The best order of 6 unequal screened charges in a quartic well

6 classical particles move on the x axis: 1 of kind A (charge q = 1, trap energy 0.25x⁴), 1 of kind B (charge q = 2, trap energy 0.5x⁴), 3 of kind C (charge q = 3, trap energy 0.75x⁴) and 1 of kind D (charge q = 4, trap energy x⁴). A pair at distance r adds qq′ exp(−r)/r. Find the order in the ground state, and enclose its energy E₀.

Bounds, including the cost of other orders, are rounded outwards (lower ones down, upper ones up), and the closest rival's energy down and its slack up. Percentages come from the printed bounds.

In a fixed order each pair energy is convex in x′ − x, so it lies above its tangent at trial positions, a constant force qq′ e⁻ʳ(1 + r)/r². The particles then decouple. With G the net force on one from the others, minimizing qx⁴/4 − Gx gives E ≥ E_trial − Σ [qx⁴/4 − Gx + ¾(G⁴/q)^(1/3)] for that whole order. Take ACCCDB at −2.0086, −1.3912, −0.6172, 0.1807, 1.0492, 1.8296. For each later particle, a row gives the distance, the pair energy and the force on that particle.
A₁ | 0.6174, 2.6207236, 6.8655 | 1.3914, 0.5362804, 0.9217 | 2.1893, 0.153467, 0.2236 | 3.0578, 0.0614703, 0.0816 | 3.8382, 0.01122, 0.0141
C₂ | 0.774, 5.3623804, 12.2905 | 1.5719, 1.1889131, 1.9453 | 2.4404, 0.4284183, 0.604 | 3.2208, 0.0743724, 0.0975
C₃ | 0.7979, 5.0789095, 11.4443 | 1.6664, 1.3604847, 2.1769 | 2.4468, 0.2122858, 0.299
C₄ | 0.8685, 5.7973119, 12.4724 | 1.6489, 0.6995983, 1.1239
D₅ | 0.7804, 4.697311, 10.7164
particle | G | qx³ | slack
A₁ | −8.1065 | −8.1036 | 3.4×10⁻⁷
C₂ | −8.0718 | −8.0777 | 1.0×10⁻⁶
C₃ | −0.708 | −0.7053 | 1.0×10⁻⁶
C₄ | 0.0169 | 0.0177 | 1.1×10⁻⁶
D₅ | 4.6185 | 4.6199 | 7.7×10⁻⁸
B₆ | 12.2509 | 12.2489 | 9.6×10⁻⁸
The rows' pair energies sum to 3.3831613 + 7.0540842 + 6.65168 + 6.4969102 + 4.697311, and the trap adds 13.8027878. The minimum for ACCCDB is therefore in [42.085930, 42.085935].

trial for ACCCDB | lower | upper | gap/E₀
equal spacing 0.8 from −2.2, matched to the equilibrium | 37.5 | 42.9 | 13%
equilibrium rounded to 0.1 | 38.5 | 42.3 | 9.0%
equilibrium rounded to 0.01 | 42.074 | 42.087 | 0.031%
equilibrium rounded to 0.001 | 42.0839 | 42.0860 | 0.0050%

The closest rival, ADCCCB, taken at −1.994, −1.299, −0.44, 0.358, 1.137, 1.837, has the unbalanced forces 0.0097, −0.0019, −0.0243, 0.0347, −0.05, 0.0379, so it can't go below its energy less its slack, 42.09213 − 0.00081 = 42.09132. Certifying all 60 orders (up to reflection) at their equilibria, in interval arithmetic, took 0.05 s. The table has the lowest 14 and the highest two.
rank | order | spacings | E, at least
1 | ACCCDB | 0.62, 0.77, 0.80, 0.87, 0.78 | 42.085934
2 | ADCCCB | 0.69, 0.86, 0.80, 0.78, 0.70 | 42.09210
3 | ACDCCB | 0.62, 0.85, 0.88, 0.78, 0.70 | 42.1838
4 | ACCDCB | 0.62, 0.78, 0.88, 0.86, 0.70 | 42.224
5 | ADCBCC | 0.69, 0.85, 0.69, 0.69, 0.78 | 42.271
6 | ADBCCC | 0.69, 0.75, 0.69, 0.78, 0.78 | 42.273
7 | ACCBDC | 0.62, 0.77, 0.70, 0.77, 0.86 | 42.278
8 | ACDBCC | 0.62, 0.85, 0.77, 0.69, 0.78 | 42.329
9 | ADCCBC | 0.69, 0.85, 0.79, 0.68, 0.68 | 42.351
10 | ABDCCC | 0.53, 0.75, 0.88, 0.79, 0.78 | 42.356
11 | ACBCDC | 0.61, 0.68, 0.69, 0.87, 0.86 | 42.372
12 | ABCCDC | 0.52, 0.68, 0.79, 0.88, 0.86 | 42.388
13 | ACDCBC | 0.62, 0.85, 0.88, 0.69, 0.68 | 42.435
14 | ACBDCC | 0.61, 0.68, 0.77, 0.87, 0.78 | 42.446
59 | CBACCD | 0.67, 0.47, 0.55, 0.78, 0.85 | 43.09
60 | CABCCD | 0.55, 0.47, 0.67, 0.78, 0.85 | 43.12
The first equilibrium's energy is at most 42.085935. So 42.085934 ≤ E₀ ≤ 42.085935, and the ground state is ACCCDB. Any inequivalent order costs at least 0.0061 more, about 0.014% of E₀.